# A lower bound from separate bonds, with squares for the couplings between them: one N–F σ bond and one N–H σ bond of the molecule CH₄FN (SMILES CNF) with the three bonds at N in one plane

The molecule CH₄FN (SMILES CNF), with the three bonds at N in one plane. Bond lengths in Å: N–F 1.42; N–H7 1.02. We keep 4 electrons in 4 atom-centred combinations of RHF/6-31G* orbitals, and freeze the other 22. They are 1 = sp(N→F), 2 = sp(F→N), 3 = sp(N→H7), 4 = s(H7). Only the Coulomb integrals (pp|qq) and the larger exchange integrals (pq|pq) are kept, and the mean field of the others is included in h.

H = Σ h_pq E_pq + ½ Σ (pq|rs) (E_pq E_rs − δ_qr E_ps), where E_pq = a†_p↑ a_q↑ + a†_p↓ a_q↓. It is defined by these rounded integrals, in units of 5 millihartree, with h_pq = h_qp and (pq|rs) = (qp|rs) = (rs|pq). Any others are zero.
h11 = −445, h22 = −441, h33 = −470, h44 = −310, h12 = −78, h13 = −23, h14 = 2, h23 = −19, h24 = −9, h34 = −89
(11|11) = 173, (11|22) = 104, (11|33) = 147, (11|44) = 79, (22|22) = 215, (22|33) = 77, (22|44) = 53, (33|33) = 195, (33|44) = 107, (44|44) = 157
(13|13) = 15

Proved bounds are rounded outwards, the gaps between them come from the printed numbers, and a number after “at most” is rounded up. Means, estimates and other approximate numbers below are rounded one at a time, so a list of them can miss its exact total in the last digit, and one that shows as zero may just be small. The bounds and gains that are used to compare choices come from unrounded coefficients, so a proof with rounded ones can differ from them. Choices that are combined are tuned again together, so their gains do not simply add.

The aim is to bound the lowest energy E of 4 electrons from below, while solving nothing larger than two orbitals. Write E12 for E_pq with p = 1 and q = 2, n1 = E11, T12 = E12 + E21, d1 = n1 (n1 − 1)/2 for double occupation, and |X|² = X†X.

An exchange integral K = (pq|pq) contributes −½ K n_p n_q − 2K S_p·S_q + K P_pq to H, where S_p is the spin in orbital p and P_pq = (E_pq² + E_qp²)/2 moves a pair. Between fragments, count its first term as part of the Coulomb repulsion.

## Choosing the fragments

Keep together pairs of orbitals that form bonds in the Hartree–Fock state, and give each fragment the number of electrons that it has there, rounded:
A: orbitals 1 and 2, joined by h12 = −78, with two electrons
B: orbitals 3 and 4, joined by h34 = −89, with two electrons
Solving each bond in the mean field of the rest gives occupations near m = (0.7, 1.3, 1.2, 0.8). The potential that these put on each orbital from the other fragments is (230.6, 134.8, 197.75, 124.2). Measure each fragment's excess of electrons Q, and each bond's dipole D, from them:
QA = n1 + n2 − 2, QB = n3 + n4 − 2
DA = (n1 − n2)/2 + 0.3, DB = (n3 − n4)/2 − 0.2

Then, with the mean field's double counting as the constant,
H = −336.66 + HA + HB + W − 23 T13 + 2 T14 − 19 T23 − 9 T24 − 30 S1·S3 + 15 P13
HA = −214.4 n1 − 306.2 n2 + 173 d1 + 215 d2 + 104 n1 n2 − 78 T12
HB = −272.25 n3 − 185.8 n4 + 195 d3 + 157 d4 + 107 n3 n4 − 89 T34
W = 87.125 QA QB + 42.25 QA DB + 44.25 QB DA + 36.5 DA DB

## A trial state

Each bond's lowest singlet comes from a 3 × 3 matrix. With the electrons created in the order of their orbitals, up before down, the fragments' states are close to
φA = 25|20⟩ + 46|↑↓⟩ − 46|↓↑⟩ + 50|02⟩, with ⟨HA⟩ ≈ −542.72 and ⟨DA²⟩ ≈ 0.36
φB = 50|20⟩ + 44|↑↓⟩ − 44|↓↑⟩ + 27|02⟩, with ⟨HB⟩ ≈ −506.35 and ⟨DB²⟩ ≈ 0.39
From the unrounded means, their product Φ has an energy of about −1385.65. Mixing in a little of what the couplings do to it, in amounts that are tuned numerically with the whole of H, gives
ψ = (1 − 0.08 DA DB + 0.03 E13 + 0.02 E14 + 0.03 E23 + 0.02 E24 + 0.07 E31 + 0.04 E32 − 0.04 E41 + 0.01 E42) Φ
and summing exactly over its determinants shows that E ≤ −1387.63.

## A first bound

Each T lies between −2 and 2, so the hops between fragments contribute at least −106. Each P_pq − 2 S_p·S_q is at least −1, as its two parts act on different occupations, so the exchange contributes at least −15. W has only cross terms, and since 2xy ≥ −x² − y², it becomes a sum of squares once enough of each Q² and D² is added. What is added is subtracted from that fragment's Hamiltonian. The amounts are tuned numerically. A Q² costs nothing so long as the fragment still prefers its own number of electrons, but a D² costs its mean value, so the tuning keeps those small.

Completing squares exactly, with the last Q eliminated, confirms that
W + 100.8 QA² + 104.9 QB² + 27.1 DA² + 25.4 DB² ≥ 0.
Subtract from each fragment's Hamiltonian all the terms that were added for it to complete squares, and also μQ, with μ = −46, which changes nothing as the Q add up to zero. Its lowest levels with each number of electrons, rounded down, are then these.

| fragment | 0 | 1 | 2 | 3 | 4 |
| --- | --- | --- | --- | --- | --- |
| A | −497.64 | −502.98 | −552.97 | −522.70 | −550.84 |
| B | −512.62 | −484.13 | −516.70 | −454.38 | −464.72 |

Adding the lowest of each gives E ≥ −336.66 − 106 − 15 − 552.97 − 516.7 = −1527.33.

The lower bound is at most 139.70 below the upper bound. Evaluating each nonnegative part in ψ shows where that slack lies.

| part | slack |
| --- | --- |
| the bound on the hops | 102.88 |
| the bound on the exchange | 15.03 |
| the quadratic form | 19.88 |
| fragment A, above its lowest level | 0.98 |
| fragment B, above its lowest level | 0.93 |

## What to improve

The couplings lower the energy from Φ to ψ by only about 1.98, as they act at second order, while this bound pays for them at first order. The cure is to use squares whose large part gives zero on Φ.

For the hops, it may help to use each bond's bonding and antibonding orbitals, which are nearly full and nearly empty unless the bond is stretched. Name them after the bond, with a star for antibonding. Before normalizing, simple ones are
A = (3, 4) and A* = (4, −3) on orbitals 1 and 2, with ⟨nA*⟩ ≈ 0.03 in φA
B = (4, 3) and B* = (3, −4) on orbitals 3 and 4, with ⟨nB*⟩ ≈ 0.01 in φB
Between the normalized orbitals, the hops are
−26.8 T(A, B) − 12.6 T(A, B*) − 1.4 T(A*, B) − 9.8 T(A*, B*)

With the best coefficients, better squares would gain this much (computed, not proved).

| better squares for | gain |
| --- | --- |
| the hops as they stand | 44.05 |
| the hops in terms of bonding and antibonding orbitals | 98.17 |
| the exchange | 11.76 |
| the dipoles | 18.31 |

Combined with the exchange and the dipoles, the two ways of treating the hops would gain about 82.32 and 130.01 in all, when tuned together. Treat the hops in terms of bonding and antibonding orbitals, the exchange and the dipoles.

Besides rounding, two things can make a proof fall short: its tuning leaves safety margins, and it doesn't split a coupling between two fragments if either unrounded part would be under a fifth of it.

## Squares for the hops that Pauli's principle blocks

A hop τ T between two nearly full orbitals p and q can hardly act. Summing over spin, |α a_p† − τ a_q†|²/α = τ T_pq + α (2 − n_p) + (τ²/α)(2 − n_q), in which both new terms nearly vanish on Φ. Between two nearly empty orbitals, use |α a_p + τ a_q|²/α in the same way. With α tuned, and rounding up,
−26.8 T(A, B) + 22.1(2 − nA) + 32.5(2 − nB) ≥ 0
−9.8 T(A*, B*) + 8.21 nA* + 11.7 nB* ≥ 0

## Squares for the charge transfer

Let [Q > 0] and [Q < 0] project on too many and too few electrons in the fragment of orbital p. Removing an electron from p either starts from Q > 0 or ends at Q < 0, so, summing over spin,
|α a_p [Q > 0] + τ a_q|²/α + |α′ a_p† [Q < 0] − τ a_q†|²/α′ = τ T_pq + α n_p [Q > 0] + (τ²/α) n_q + α′ (2 − n_p) [Q < 0] + (τ²/α′)(2 − n_q).
The terms with α and α′ act only on ionized fragments, whose levels have room to come down. A hop's coefficient can be split into a part τ for each of its ends, to use the room in both fragments. With tuned values, and rounding up,
−6.16 T(A, B*) + 8.51 nA [QA > 0] + 4.46 nB* + 53(2 − nA) [QA < 0] + 0.72(2 − nB*) ≥ 0
−6.44 T(A, B*) + 56 nB* [QB > 0] + 0.75 nA + 14(2 − nB*) [QB < 0] + 2.97(2 − nA) ≥ 0
−0.36 T(A*, B) + 3.6 nA* [QA > 0] + 0.04 nB + 0.5(2 − nA*) [QA < 0] + 0.26(2 − nB) ≥ 0
−1.04 T(A*, B) + 2.1 nB [QB > 0] + 0.52 nA* + 11(2 − nB) [QB < 0] + 0.1(2 − nA*) ≥ 0

## Squares for the exchange

The spin S_p of one orbital in a bond turns the bond's singlet into its triplet. So does the anti-Hermitian spin current S_pq − S_qp, where S_pq = ½ a_p† σ a_q with σ the Pauli matrices. A combination Y of the two annihilates the singlet if, apart from its sign, the current's coefficient is the covalent amplitude divided by the sum of the ionic ones. Rounding that gives
Y1 = S1 − 0.61(S12 − S21)
Y3 = S3 − 0.57(S34 − S43)

For a spin S_r in another fragment, summing over components, |α Y_p + ½ τ S_r|²/α = τ S_p·S_r + α |Y_p|² + (τ²/4α) S_r², and α can grow until an excited level of p's fragment comes down to its ground state. With tuned values, and rounding up,
−15 S1·S3 + 31|Y1|² + 1.82 S3² ≥ 0
−15 S1·S3 + 38|Y3|² + 1.49 S1² ≥ 0

Removing a pair from orbital p, with b_p = a_p↓ a_p↑, either starts from Q > 0 in its fragment or ends at Q < −1. With brackets for the projectors on these, and e_p = 1 − n_p + d_p for an empty orbital, the squares |α b_p [Q > 0] + τ b_q|²/α + |α′ b_p† [Q < −1] + τ b_q†|²/α′ give, after rounding up,
15 P13 + 34.8 d3 [QB > 0] + 6.47 d1 + 119 e3 [QB < −1] + 1.9 e1 ≥ 0

## Squares for the dispersion

Give half of each product of two dipoles to each of its bonds. The terms of W with a dipole are then Σ D V, where the fields are
VA = 44.25 QB + 18.25 DB
VB = 42.25 QA + 18.25 DA
D doesn't vanish on a bond's state φ, but the anti-Hermitian current E_pq − E_qp excites φ in nearly the same way. So R = D + y (E_pq − E_qp) nearly annihilates it, when y minimizes the length of Rφ:
RA = DA − 0.38(E12 − E21), with ⟨|RA|²⟩ ≈ 0.006 in φA
RB = DB − 0.41(E34 − E43), with ⟨|RB|²⟩ ≈ 0.004 in φB
The current drops out of the cross term of the square w |R + V/2w|² = w |R|² + D V + V²/4w, because it commutes with V. That replaces D V by −V²/4w, a polarization energy, and subtracts w |R|² from the bond's Hamiltonian. So w can grow until that brings one of the bond's other levels down to φ. Tuning all the coefficients together gives w = 54.2 for A and w = 55.9 for B. What is left of W is its terms with two Q, which we call W′.

## The improved bound

Completing squares exactly, with the last Q eliminated, confirms that
W′ − VA²/216.8 − VB²/223.6 + 75.2 QA² + 49.6 QB² + 2.8 DA² + 2.9 DB² ≥ 0.
Subtract from each fragment's Hamiltonian all the terms that were added for it to complete squares, and also μQ, with μ = −35, which changes nothing as the Q add up to zero. Its lowest levels with each number of electrons, rounded down, are then these.

| fragment | 0 | 1 | 2 | 3 | 4 |
| --- | --- | --- | --- | --- | --- |
| A | −535.17 | −548.26 | −549.46 | −547.76 | −522.78 |
| B | −506.72 | −509.07 | −511.35 | −508.98 | −450.26 |

Adding the lowest of each gives E ≥ −336.66 − 549.46 − 511.35 = −1397.47.

The lower bound is at most 9.84 below the upper bound. Evaluating each nonnegative part in ψ shows where that slack lies.

| part | slack |
| --- | --- |
| the squares for T(A, B) | 1.09 |
| the squares for T(A, B*) | 0.98 |
| the squares for T(A*, B) | 0.29 |
| the squares for T(A*, B*) | 0.46 |
| the squares for S1·S3 | 1.44 |
| the squares for P13 | 1.37 |
| the square with RA | 0.70 |
| the square with RB | 0.52 |
| the quadratic form | 1.16 |
| fragment A, above its lowest level | 1.05 |
| fragment B, above its lowest level | 0.77 |
| rounding of the total and of the rows above | 0.01 |

## Result

So −1397.47 ≤ E ≤ −1387.63 is proved for this Hamiltonian. The window is 9.84 wide (about 49 millihartree). Diagonalizing in floating point gives E ≈ −1387.92, which isn't part of the proof.

# The same method for one N–F σ bond and one N–H σ bond of the molecule CH₄FN (SMILES CNF) with the three bonds at N each 24° out of plane

The molecule CH₄FN (SMILES CNF), with the three bonds at N each 24° out of plane. Bond lengths in Å: N–F 1.42; N–H7 1.02. We keep 4 electrons in 4 atom-centred combinations of RHF/6-31G* orbitals, and freeze the other 22. They are 1 = sp(N→F), 2 = sp(F→N), 3 = sp(N→H7), 4 = s(H7). Only the Coulomb integrals (pp|qq) and the larger exchange integrals (pq|pq) are kept, and the mean field of the others is included in h.

H = Σ h_pq E_pq + ½ Σ (pq|rs) (E_pq E_rs − δ_qr E_ps), where E_pq = a†_p↑ a_q↑ + a†_p↓ a_q↓. It is defined by these rounded integrals, in units of 5 millihartree, with h_pq = h_qp and (pq|rs) = (qp|rs) = (rs|pq). Any others are zero.
h11 = −443, h22 = −452, h33 = −464, h44 = −318, h12 = −77, h13 = −15, h14 = −7, h23 = −20, h24 = −7, h34 = −85
(11|11) = 169, (11|22) = 102, (11|33) = 149, (11|44) = 81, (22|22) = 216, (22|33) = 80, (22|44) = 57, (33|33) = 192, (33|44) = 106, (44|44) = 160
(13|13) = 15

The aim is to bound the lowest energy E of 4 electrons from below, while solving nothing larger than two orbitals.

## Choosing the fragments

Keep together pairs of orbitals that form bonds in the Hartree–Fock state, and give each fragment the number of electrons that it has there, rounded:
A: orbitals 1 and 2, joined by h12 = −77, with two electrons
B: orbitals 3 and 4, joined by h34 = −85, with two electrons
Solving each bond in the mean field of the rest gives occupations near m = (0.7, 1.3, 1.2, 0.8). The potential that these put on each orbital from the other fragments is (234.6, 141.6, 203.05, 130.8). Measure each fragment's excess of electrons Q, and each bond's dipole D, from them:
QA = n1 + n2 − 2, QB = n3 + n4 − 2
DA = (n1 − n2)/2 + 0.3, DB = (n3 − n4)/2 − 0.2

Then, with the mean field's double counting as the constant,
H = −348.3 + HA + HB + W − 15 T13 − 7 T14 − 20 T23 − 7 T24 − 30 S1·S3 + 15 P13
HA = −208.4 n1 − 310.4 n2 + 169 d1 + 216 d2 + 102 n1 n2 − 77 T12
HB = −260.95 n3 − 187.2 n4 + 192 d3 + 160 d4 + 106 n3 n4 − 85 T34
W = 89.875 QA QB + 41.75 QA DB + 42.75 QB DA + 37.5 DA DB

## A trial state

Each bond's lowest singlet comes from a 3 × 3 matrix. With the electrons created in the order of their orbitals, up before down, the fragments' states are close to
φA = 23|20⟩ + 45|↑↓⟩ − 45|↓↑⟩ + 50|02⟩, with ⟨HA⟩ ≈ −542.86 and ⟨DA²⟩ ≈ 0.35
φB = 50|20⟩ + 46|↑↓⟩ − 46|↓↑⟩ + 29|02⟩, with ⟨HB⟩ ≈ −487.07 and ⟨DB²⟩ ≈ 0.39
From the unrounded means, their product Φ has an energy of about −1378.22. Mixing in a little of what the couplings do to it, in amounts that are tuned numerically with the whole of H, gives
ψ = (1 − 0.09 DA DB + 0.03 E13 + 0.03 E14 + 0.04 E23 + 0.02 E24 + 0.05 E31 + 0.04 E32 + 0.01 E42) Φ
and summing exactly over its determinants shows that E ≤ −1379.33.

## A first bound

Each T lies between −2 and 2, so the hops between fragments contribute at least −98. Each P_pq − 2 S_p·S_q is at least −1, as its two parts act on different occupations, so the exchange contributes at least −15.

Completing squares exactly, with the last Q eliminated, confirms that
W + 98.4 QA² + 100.7 QB² + 28 DA² + 26 DB² ≥ 0.
Subtract from each fragment's Hamiltonian all the terms that were added for it to complete squares, and also μQ, with μ = −45, which changes nothing as the Q add up to zero. Its lowest levels with each number of electrons, rounded down, are then these.

| fragment | 0 | 1 | 2 | 3 | 4 |
| --- | --- | --- | --- | --- | --- |
| A | −486.12 | −500.32 | −553.27 | −523.96 | −550.72 |
| B | −493.84 | −468.03 | −497.63 | −433.90 | −434.14 |

Adding the lowest of each gives E ≥ −348.3 − 98 − 15 − 553.27 − 497.63 = −1512.2.

The lower bound is at most 132.87 below the upper bound.

| part | slack |
| --- | --- |
| the bound on the hops | 96.83 |
| the bound on the exchange | 15.01 |
| the quadratic form | 19.40 |
| fragment A, above its lowest level | 0.93 |
| fragment B, above its lowest level | 0.69 |
| rounding of the total and of the rows above | 0.01 |

## What to improve

The couplings lower the energy from Φ to ψ by only about 1.11, as they act at second order, while this bound pays for them at first order.

For the hops, it may help to use each bond's bonding and antibonding orbitals, which are nearly full and nearly empty unless the bond is stretched. Before normalizing, simple ones are
A = (3, 4) and A* = (4, −3) on orbitals 1 and 2, with ⟨nA*⟩ ≈ 0.03 in φA
B = (4, 3) and B* = (3, −4) on orbitals 3 and 4, with ⟨nB*⟩ ≈ 0.02 in φB
Between the normalized orbitals, the hops are
−25.88 T(A, B) − 7.16 T(A, B*) − 0.84 T(A*, B) + 1.12 T(A*, B*)

With the best coefficients, better squares would gain this much (computed, not proved).

| better squares for | gain |
| --- | --- |
| the hops as they stand | 41.59 |
| the hops in terms of bonding and antibonding orbitals | 94.00 |
| the exchange | 11.48 |
| the dipoles | 19.16 |

Combined with the exchange and the dipoles, the two ways of treating the hops would gain about 80.68 and 126.44 in all, when tuned together. Treat the hops in terms of bonding and antibonding orbitals, the exchange and the dipoles.

## Squares for the hops that Pauli's principle blocks

With α tuned, and rounding up,
−25.88 T(A, B) + 22.86(2 − nA) + 29.3(2 − nB) ≥ 0
1.12 T(A*, B*) + 0.97 nA* + 1.3 nB* ≥ 0

## Squares for the charge transfer

With tuned values, and rounding up,
−3.12 T(A, B*) + 4.8 nA [QA > 0] + 2.03 nB* + 46(2 − nA) [QA < 0] + 0.22(2 − nB*) ≥ 0
−4.04 T(A, B*) + 58 nB* [QB > 0] + 0.29 nA + 10(2 − nB*) [QB < 0] + 1.64(2 − nA) ≥ 0
−0.84 T(A*, B) + 3 nB [QB > 0] + 0.24 nA* + 11(2 − nB) [QB < 0] + 0.07(2 − nA*) ≥ 0

## Squares for the exchange

The spin S_p of one orbital in a bond turns the bond's singlet into its triplet. So does the anti-Hermitian spin current S_pq − S_qp, where S_pq = ½ a_p† σ a_q with σ the Pauli matrices. A combination Y of the two annihilates the singlet if, apart from its sign, the current's coefficient is the covalent amplitude divided by the sum of the ionic ones. Rounding that gives
Y1 = S1 − 0.62(S12 − S21)
Y3 = S3 − 0.58(S34 − S43)

With tuned values, and rounding up,
−18 S1·S3 + 51|Y1|² + 1.59 S3² ≥ 0
−12 S1·S3 + 36|Y3|² + S1² ≥ 0

Removing a pair from orbital p, with b_p = a_p↓ a_p↑, either starts from Q > 0 in its fragment or ends at Q < −1. With brackets for the projectors on these, and e_p = 1 − n_p + d_p for an empty orbital, the squares |α b_p [Q > 0] + τ b_q|²/α + |α′ b_p† [Q < −1] + τ b_q†|²/α′ give
5 P13 + 39 d1 [QA > 0] + 0.65 d3 + 31 e1 [QA < −1] + 0.81 e3 ≥ 0
10 P13 + 39 d3 [QB > 0] + 2.57 d1 + 88 e3 [QB < −1] + 1.14 e1 ≥ 0

## Squares for the dispersion

The terms of W with a dipole are then Σ D V, where the fields are
VA = 42.75 QB + 18.75 DB
VB = 41.75 QA + 18.75 DA
D doesn't vanish on a bond's state φ, but the anti-Hermitian current E_pq − E_qp excites φ in nearly the same way. So R = D + y (E_pq − E_qp) nearly annihilates it, when y minimizes the length of Rφ:
RA = DA − 0.37(E12 − E21), with ⟨|RA|²⟩ ≈ 0.006 in φA
RB = DB − 0.41(E34 − E43), with ⟨|RB|²⟩ ≈ 0.002 in φB
Tuning all the coefficients together gives w = 60 for A and w = 66 for B.

## The improved bound

Completing squares exactly, with the last Q eliminated, confirms that
W′ − VA²/240 − VB²/264 + 72.6 QA² + 55.2 QB² + 2.2 DA² + 2.4 DB² ≥ 0.
Subtract from each fragment's Hamiltonian all the terms that were added for it to complete squares, and also μQ, with μ = −37, which changes nothing as the Q add up to zero. Its lowest levels with each number of electrons, rounded down, are then these.

| fragment | 0 | 1 | 2 | 3 | 4 |
| --- | --- | --- | --- | --- | --- |
| A | −543.28 | −544.40 | −546.87 | −545.12 | −520.77 |
| B | −487.39 | −489.79 | −490.60 | −488.38 | −438.15 |

Adding the lowest of each gives E ≥ −348.3 − 546.87 − 490.6 = −1385.77.

The lower bound is at most 6.44 below the upper bound.

| part | slack |
| --- | --- |
| the squares for T(A, B) | 1.09 |
| the squares for T(A, B*) | 0.43 |
| the squares for T(A*, B) | 0.13 |
| the squares for T(A*, B*) | 0.06 |
| the squares for S1·S3 | 1.13 |
| the squares for P13 | 0.98 |
| the square with RA | 0.58 |
| the square with RB | 0.26 |
| the quadratic form | 0.73 |
| fragment A, above its lowest level | 0.49 |
| fragment B, above its lowest level | 0.56 |

## Result

So −1385.77 ≤ E ≤ −1379.33 is proved for this Hamiltonian. The window is 6.44 wide (about 32 millihartree). Diagonalizing in floating point gives E ≈ −1379.65, which isn't part of the proof.

# The same method for one N–F σ bond and one N–H σ bond of the molecule CH₄FN (SMILES CNF) with the three bonds at N each 40° out of plane

The molecule CH₄FN (SMILES CNF), with the three bonds at N each 40° out of plane. Bond lengths in Å: N–F 1.42; N–H7 1.02. We keep 4 electrons in 4 atom-centred combinations of RHF/6-31G* orbitals, and freeze the other 22. They are 1 = sp(N→F), 2 = sp(F→N), 3 = sp(N→H7), 4 = s(H7). Only the Coulomb integrals (pp|qq) and the larger exchange integrals (pq|pq) are kept, and the mean field of the others is included in h.

H = Σ h_pq E_pq + ½ Σ (pq|rs) (E_pq E_rs − δ_qr E_ps), where E_pq = a†_p↑ a_q↑ + a†_p↓ a_q↓. It is defined by these rounded integrals, in units of 5 millihartree, with h_pq = h_qp and (pq|rs) = (qp|rs) = (rs|pq). Any others are zero.
h11 = −440, h22 = −463, h33 = −458, h44 = −327, h12 = −73, h13 = −10, h14 = −16, h23 = −25, h24 = −9, h34 = −79
(11|11) = 166, (11|22) = 100, (11|33) = 147, (11|44) = 83, (22|22) = 214, (22|33) = 81, (22|44) = 66, (33|33) = 184, (33|44) = 104, (44|44) = 164
(13|13) = 13

The aim is to bound the lowest energy E of 4 electrons from below, while solving nothing larger than two orbitals.

## Choosing the fragments

Keep together pairs of orbitals that form bonds in the Hartree–Fock state, and give each fragment the number of electrons that it has there, rounded:
A: orbitals 1 and 2, joined by h12 = −73, with two electrons
B: orbitals 3 and 4, joined by h34 = −79, with two electrons
Solving each bond in the mean field of the rest gives occupations near m = (0.7, 1.3, 1.2, 0.8). The potential that these put on each orbital from the other fragments is (235, 150, 203.65, 143.9). Measure each fragment's excess of electrons Q, and each bond's dipole D, from them:
QA = n1 + n2 − 2, QB = n3 + n4 − 2
DA = (n1 − n2)/2 + 0.3, DB = (n3 − n4)/2 − 0.2

Then, with the mean field's double counting as the constant,
H = −359.5 + HA + HB + W − 10 T13 − 16 T14 − 25 T23 − 9 T24 − 26 S1·S3 + 13 P13
HA = −205 n1 − 313 n2 + 166 d1 + 214 d2 + 100 n1 n2 − 73 T12
HB = −254.35 n3 − 183.1 n4 + 184 d3 + 164 d4 + 104 n3 n4 − 79 T34
W = 92.625 QA QB + 36.25 QA DB + 38.25 QB DA + 42.5 DA DB

## A trial state

Each bond's lowest singlet comes from a 3 × 3 matrix. With the electrons created in the order of their orbitals, up before down, the fragments' states are close to
φA = 21|20⟩ + 43|↑↓⟩ − 43|↓↑⟩ + 50|02⟩, with ⟨HA⟩ ≈ −538.46 and ⟨DA²⟩ ≈ 0.35
φB = 50|20⟩ + 45|↑↓⟩ − 45|↓↑⟩ + 27|02⟩, with ⟨HB⟩ ≈ −467.72 and ⟨DB²⟩ ≈ 0.39
From the unrounded means, their product Φ has an energy of about −1365.70. Mixing in a little of what the couplings do to it, in amounts that are tuned numerically with the whole of H, gives
ψ = (1 − 0.1 DA DB + 0.02 E13 + 0.05 E14 + 0.06 E23 + 0.02 E24 + 0.02 E31 + 0.05 E32 + 0.03 E41 + 0.01 E42) Φ
and summing exactly over its determinants shows that E ≤ −1366.54.

## A first bound

Each T lies between −2 and 2, so the hops between fragments contribute at least −120. Each P_pq − 2 S_p·S_q is at least −1, as its two parts act on different occupations, so the exchange contributes at least −13.

Completing squares exactly, with the last Q eliminated, confirms that
W + 94.6 QA² + 95.9 QB² + 29.7 DA² + 27.2 DB² ≥ 0.
Subtract from each fragment's Hamiltonian all the terms that were added for it to complete squares, and also μQ, with μ = −45, which changes nothing as the Q add up to zero. Its lowest levels with each number of electrons, rounded down, are then these.

| fragment | 0 | 1 | 2 | 3 | 4 |
| --- | --- | --- | --- | --- | --- |
| A | −471.08 | −494.51 | −549.29 | −522.69 | −547.08 |
| B | −474.69 | −452.09 | −478.61 | −414.51 | −405.59 |

Adding the lowest of each gives E ≥ −359.5 − 120 − 13 − 549.29 − 478.61 = −1520.4.

The lower bound is at most 153.86 below the upper bound.

| part | slack |
| --- | --- |
| the bound on the hops | 119.63 |
| the bound on the exchange | 13.00 |
| the quadratic form | 19.73 |
| fragment A, above its lowest level | 0.83 |
| fragment B, above its lowest level | 0.66 |
| rounding of the total and of the rows above | 0.01 |

## What to improve

The couplings lower the energy from Φ to ψ by only about 0.84, as they act at second order, while this bound pays for them at first order.

For the hops, it may help to use each bond's bonding and antibonding orbitals, which are nearly full and nearly empty unless the bond is stretched. Before normalizing, simple ones are
A = (3, 4) and A* = (4, −3) on orbitals 1 and 2, with ⟨nA*⟩ ≈ 0.03 in φA
B = (4, 3) and B* = (3, −4) on orbitals 3 and 4, with ⟨nB*⟩ ≈ 0.02 in φB
Between the normalized orbitals, the hops are
−30.88 T(A, B) − 2.16 T(A, B*) + 1.16 T(A*, B) + 10.12 T(A*, B*)

With the best coefficients, better squares would gain this much (computed, not proved).

| better squares for | gain |
| --- | --- |
| the hops as they stand | 38.38 |
| the hops in terms of bonding and antibonding orbitals | 116.77 |
| the exchange | 10.02 |
| the dipoles | 19.30 |

Combined with the exchange and the dipoles, the two ways of treating the hops would gain about 74.90 and 145.87 in all, when tuned together. Treat the hops in terms of bonding and antibonding orbitals, the exchange and the dipoles.

## Squares for the hops that Pauli's principle blocks

With α tuned, and rounding up,
−30.88 T(A, B) + 29.17(2 − nA) + 32.7(2 − nB) ≥ 0
10.12 T(A*, B*) + 8.4 nA* + 12.2 nB* ≥ 0

## Squares for the charge transfer

With tuned values, and rounding up,
−0.68 T(A, B*) + 1.2 nA [QA > 0] + 0.39 nB* + 19(2 − nA) [QA < 0] + 0.03(2 − nB*) ≥ 0
−1.48 T(A, B*) + 43 nB* [QB > 0] + 0.06 nA + 3.7(2 − nB*) [QB < 0] + 0.6(2 − nA) ≥ 0
1.16 T(A*, B) + 13 nA* [QA > 0] + 0.11 nB + 6.9(2 − nA*) [QA < 0] + 0.2(2 − nB) ≥ 0

## Squares for the exchange

The spin S_p of one orbital in a bond turns the bond's singlet into its triplet. So does the anti-Hermitian spin current S_pq − S_qp, where S_pq = ½ a_p† σ a_q with σ the Pauli matrices. A combination Y of the two annihilates the singlet if, apart from its sign, the current's coefficient is the covalent amplitude divided by the sum of the ionic ones. Rounding that gives
Y1 = S1 − 0.61(S12 − S21)
Y3 = S3 − 0.58(S34 − S43)

With tuned values, and rounding up,
−13 S1·S3 + 33|Y1|² + 1.29 S3² ≥ 0
−13 S1·S3 + 34|Y3|² + 1.25 S1² ≥ 0

Removing a pair from orbital p, with b_p = a_p↓ a_p↑, either starts from Q > 0 in its fragment or ends at Q < −1. With brackets for the projectors on these, and e_p = 1 − n_p + d_p for an empty orbital, the squares |α b_p [Q > 0] + τ b_q|²/α + |α′ b_p† [Q < −1] + τ b_q†|²/α′ give
4 P13 + 28 d1 [QA > 0] + 0.58 d3 + 30 e1 [QA < −1] + 0.54 e3 ≥ 0
9 P13 + 49 d3 [QB > 0] + 1.66 d1 + 68 e3 [QB < −1] + 1.2 e1 ≥ 0

## Squares for the dispersion

The terms of W with a dipole are then Σ D V, where the fields are
VA = 38.25 QB + 21.25 DB
VB = 36.25 QA + 21.25 DA
D doesn't vanish on a bond's state φ, but the anti-Hermitian current E_pq − E_qp excites φ in nearly the same way. So R = D + y (E_pq − E_qp) nearly annihilates it, when y minimizes the length of Rφ:
RA = DA − 0.37(E12 − E21), with ⟨|RA|²⟩ ≈ 0.006 in φA
RB = DB − 0.4(E34 − E43), with ⟨|RB|²⟩ ≈ 0.004 in φB
Tuning all the coefficients together gives w = 52.7 for A and w = 53.7 for B.

## The improved bound

Completing squares exactly, with the last Q eliminated, confirms that
W′ − VA²/210.8 − VB²/214.8 + 74 QA² + 57.3 QB² + 3.2 DA² + 3.3 DB² ≥ 0.
Subtract from each fragment's Hamiltonian all the terms that were added for it to complete squares, and also μQ, with μ = −47, which changes nothing as the Q add up to zero. Its lowest levels with each number of electrons, rounded down, are then these.

| fragment | 0 | 1 | 2 | 3 | 4 |
| --- | --- | --- | --- | --- | --- |
| A | −537.58 | −539.57 | −543.07 | −541.04 | −538.02 |
| B | −467.28 | −470.26 | −471.96 | −469.64 | −409.36 |

Adding the lowest of each gives E ≥ −359.5 − 543.07 − 471.96 = −1374.53.

The lower bound is at most 7.99 below the upper bound.

| part | slack |
| --- | --- |
| the squares for T(A, B) | 1.33 |
| the squares for T(A, B*) | 0.13 |
| the squares for T(A*, B) | 0.25 |
| the squares for T(A*, B*) | 0.46 |
| the squares for S1·S3 | 1.08 |
| the squares for P13 | 0.84 |
| the square with RA | 0.69 |
| the square with RB | 0.49 |
| the quadratic form | 0.84 |
| fragment A, above its lowest level | 0.93 |
| fragment B, above its lowest level | 0.95 |

## Result

So −1374.53 ≤ E ≤ −1366.54 is proved for this Hamiltonian. The window is 7.99 wide (about 40 millihartree). Diagonalizing in floating point gives E ≈ −1366.90, which isn't part of the proof.